Stark shift of ethylgermane at 120 kV/cm

Treat ethylgermane (SMILES C[CH2][GeH3]) as a rigid rotor with principal axes a, b and c, ignoring nuclear spin. Its calculated dipole (B3LYP/def2-SVPD) is 0.76 D along the a axis and 0.32 D along the b axis. With no angular momentum about the field, a state is a function of the field's direction n = (x, y, z) in the frame (a, b, c). In GHz, with its rounded rotational constants, a coupling of 0.5034 per D·kV/cm and L = −i n×∇ on the unit sphere,

H = 22.4 L_x² + 3.46 L_y² + 3.24 L_z² − 45.9x − 19.3y.

Bound its lowest eigenvalue E, and how well 120 kV/cm orients the dipole. All claims are about this model, not about experiment.

Bounds, including derived ones and any figure marked "at least", are rounded outwards (lower ones down, upper ones up), and the field term's minimum is rounded down. Gaps and percentages come from the printed bounds.

The field term alone gives E ≥ −49.7926. To use the kinetic energy, take Barta's bound E ≥ min Hψ/ψ with ψ = exp(k·n). The linear part of this local energy is (6.7k_x − 45.9)x + (25.64k_y − 19.3)y, when k_z = 0, and the rest is −22.4(n×k)_x² − 3.46(n×k)_y² − 3.24(n×k)_z². Cancelling the linear part, with k ≈ (6.85, 0.753, 0), proves E ≥ −176, worse than before. The better choice k = (2.1, 0.46, 0) has

Hψ/ψ ≈ −31.83x − 7.506y − 0.686x² + 6.26xy − 14.288y² − 19.998z².

Add 20(x² + y² + z² − 1), which is zero, and complete the squares:

19.31(x + 0.162y − 0.824)² + 5.204(y − 0.2255)² + 0.00156z² − 33.379.

Done in exact fractions, this gives E ≥ −33.38.

From above, k = (2.5, 0.52, 0) has |⟨n⟩| = coth 2|k| − 1/(2|k|) = 0.8042642, with |k| = 2.553507, and energy (0.8042642/2.553507)(3.35·2.5² + 12.82·0.52² − 45.9·2.5 − 19.3·0.52). Hence E ≤ −31.616.

For a convergent ladder, keep the spherical harmonics up to J, and within the rest replace the field term by its minimum, about −49.7926. That lowers H and leaves only shell J + 1 coupled; higher shells lie above 3.24(J + 2)(J + 3) − 49.7926. At J = 0 the coupled levels solve E = −45.9²/[3(−43.09 − E)] − 19.3²/[3(−24.15 − E)], the rest of shell 1 lies at −23.93, and the bound is the least of all these.

J | lower | Ritz (upper) | gap/|E| | time
0 | −57 | 0 | 180% | 7 ms
1 | −46 | −24 | 69% | 5 ms
2 | −34.2 | −30.5 | 12% | 6 ms
3 | −31.77 | −31.58 | 0.60% | 8 ms
4 | −31.6796 | −31.6731 | 0.021% | 7 ms
5 | −31.67738 | −31.67724 | 0.00044% | 10 ms
6 | −31.677340 | −31.677337 | 9.5×10⁻⁶% | 10 ms

So the exponentials miss E by 5.4% from below and 0.19% from above, and the ladder passes them at J = 3 and J = 4. Second-order perturbation theory, −(45.9²/6.7 + 19.3²/25.64)/3 = −109.7, is too low by at least 77. Harmonic libration about the field, with quanta 17.96 and 25.06, gives half their sum less 49.7926, or −28.28, too high by at least 3.3. Taken alone, the dipole along a gives [−30.087, −30.086] and the dipole along b gives [−4.4008, −4.4007]; their sum is too low by at least 2.8.

E is concave in the field, and its slope against the relative field is −√(45.9² + 19.3²)⟨cos⟩, for the angle between dipole and field. At 118.8 and 121.2 kV/cm it is at least −31.28472 and −32.07047, against at most −31.67733 midway. So (−31.28472 + 31.67733)/0.01 ≤ √(45.9² + 19.3²)⟨cos⟩ ≤ (−31.67733 + 32.07047)/0.01, and for ethylgermane ⟨cos⟩ lies in [0.7884, 0.7896]. The last Ritz state has ⟨n⟩ = (0.787, 0.165, 0), uncertified, for a dipole along (0.922, 0.388, 0). The next eigenvalue of this H, 6.7 above E without a field, lies in [−4.48524, −4.48509] by the last row's matrices, which is 27.1920 to 27.1923 above it.

Gaps and ratios use the printed bounds unless stated. Intermediate decimals and uncertified values are each rounded from full precision. The comparisons with E use the table's best bounds, which are tighter than the worked exponentials'.